Closed-walk bounds for the Γ-matrix Kitaev model on a bond-depleted simple cubic lattice, K = (3, 3, 2, 2)

Spins 3/2, each with five anticommuting Hermitian matrices Γ that square to 1, sit on an infinite simple cubic lattice with 1/4 of its bonds removed. Its 3D cell has four sites (A1, A2, B1, B2), and B1(0,1,0) is B1 shifted by (0,1,0) cells. Each cell's nine bonds form four symmetry classes:
class 1, K₁ = 3: A1–B1(0,1,0), A2–B2(1,0,0) (making dimers)
class 2, K₂ = 3: A1–B1, A1–B1(−1,1,0), A2–B2, A2–B2(1,−1,0) (making chains)
class 3, K₃ = 2: A1–B2, A2–B1 (making dimers)
class 4, K₄ = 2: A1–A2(0,1,1) (making dimers)
A site uses a different Γ for each of its bonds in H = Σ K ΓᵢΓⱼ. Bound the ground-state energy per site, e, without assuming a flux sector.

Bounds are rounded outwards (lower ones down, upper ones up). Gaps come from the printed bounds.

Kitaev's mapping turns H into free Majorana fermions with conserved bond signs uᵢⱼ = −uⱼᵢ = ±1. For the best signs, e = −⟨|ε|⟩/2, averaged over the eigenvalues ε of Mᵢⱼ = iKuᵢⱼ. Row sums show |ε| ≤ 13. The moments μₙ = ⟨εⁿ⟩ count closed walks, and odd loops cancel against their reverses. Let w₁, w₂, w₃, w₄, w₅, w₆, w₇ be the mean product of iu around these loops, from −1 (π flux) to 1:
w₁: A1–B1–A2–B2, two squares a cell
w₂: A1–B1–A1(1,−1,0)–B1(1,0,0)–A1(1,0,0)–B1(0,1,0), two hexagons a cell
w₃: A1–B1–A2–B2(1,0,0)–A1(1,0,0)–B1(0,1,0), four hexagons a cell
w₄: A1–B2–A2–B2(1,0,0)–A1(1,0,0)–B1(0,1,0), four hexagons a cell
w₅: A1–B1(0,1,0)–A1(0,1,0)–A2(0,2,1)–B2(1,1,1)–A2(0,1,1), two hexagons a cell
w₆: A1–B1–A2–B2–A2(−1,1,0)–B1(−1,1,0), two hexagons a cell
w₇: A1–B1–A1(1,−1,0)–A2(1,0,1)–B2(1,0,1)–A2(0,1,1), one hexagon a cell
With ΣK² = 35 at A1 and 31 at B1,
  μ₂ = 33
  μ₄ = 1919 + 144w₁
  μ₆ = 132525 + 22896w₁ + 4374w₂ + 3888w₃ + 3888w₄ + 1944w₅ + 1944w₆ + 972w₇
  μ₈ = 9989023 + 2788704w₁ + 839808w₂ + 798336w₃ + 798336w₄ + 409536w₅ + 409536w₆ + 204768w₇ + 513216v
where −1 ≤ v ≤ 1 averages the 54 further loops a cell that 8 steps can trace.

Cauchy–Schwarz gives e ≥ −√μ₂/2 ≥ −2.8723. An even polynomial that touches t = |ε| from above at 4 and 9 uses more:
  265680 + 26365t² − 230t⁴ + t⁶ − 158184t = (t − 4)²(t − 9)²(205 + 26t + t²) ≥ 0.
Averaging gives 158184⟨|ε|⟩ ≤ 826880 − 10224w₁ + 4374w₂ + 3888w₃ + 3888w₄ + 1944w₅ + 1944w₆ + 972w₇, which is at most 854114, at w₁ = −1, w₂ = 1, w₃ = 1, w₄ = 1, w₅ = 1, w₆ = 1 and w₇ = 1. So e ≥ −427057/158184 > −2.6998.

For a trial sector, take u = 1 along each bond as listed, but −1 on A1–B1(0,1,0), A2–B2(1,0,0), A1–B1(−1,1,0), A2–B2, A1(0,0,1)–B1(0,0,1) and A2(0,0,1)–B2(1,−1,1), repeated by (1,1,0), (1,−1,0) and (0,1,1). Then w₁ = −1, w₂ = 1, w₃ = 1, w₄ = −1, w₅ = 1, w₆ = 1 and w₇ = 1, and this sector has μ₄ = 1775 and μ₆ = 118863. Hölder's inequality gives e ≤ −√(μ₂³/μ₄)/2 ≤ −2.2497, and polynomials under |ε| of degree 8 and 32 give −2.4792 and −2.5979. An uncertified band sum is −2.6052.

Any even polynomial above |ε| on [0, 13] bounds e from below once every loop is given its worst flux. A linear program picks one of each degree, and Sturm's theorem checks it. The last two columns describe the uncertified optimum, and like the gap they use the loop relations.
degree | loop types | e ≥ | with loop relations | relative gap to −2.5979 | touches at t | w₁, w₂, w₃, w₄
2 | 0 | −2.8723 | −2.8723 | 11% | 5.7 | –
4 | 1 | −2.7816 | −2.7816 | 7.1% | 5.3, 13.0 | −1
6 | 7 | −2.6981 | −2.6728 | 2.9% | 3.9, 8.5 | −1, 1, −1, 1
8 | 23 | −2.6945 | −2.6595 | 2.4% | 3.7, 8.2, 13.0 | −1, 1, 1, −1
10 | 138 | −2.6945 | −2.6336 | 1.4% | 2.9, 6.6, 9.5 | −1, 1, 1, −1
Loops of types 1 and 3 merge into one of type 4, whose sign is their product. That relation requires −w₁ + w₃ + w₄ ≤ 1. Without the relations, the optimum at degree 6 has w₁ = −1, w₃ = 1 and w₄ = 1, which makes the left side 3.

The best lower bound is the table's entry for degree 10 with loop relations, from a separate polynomial that isn't printed. So −2.6336 ≤ e ≤ −2.5979. At degree 10 with the loop relations, w₁ ≥ 0.48 would force e ≥ −2.5978, so over 26% of those squares have π flux; and w₂ ≤ −0.76 would force e ≥ −2.5976, so over 12% of those hexagons have zero flux. The 0.0357 between the bounds is too wide for this energy argument to fix the sign of w₁, w₂ or w₃. Only w₁, w₂ and w₃ were tested in this way.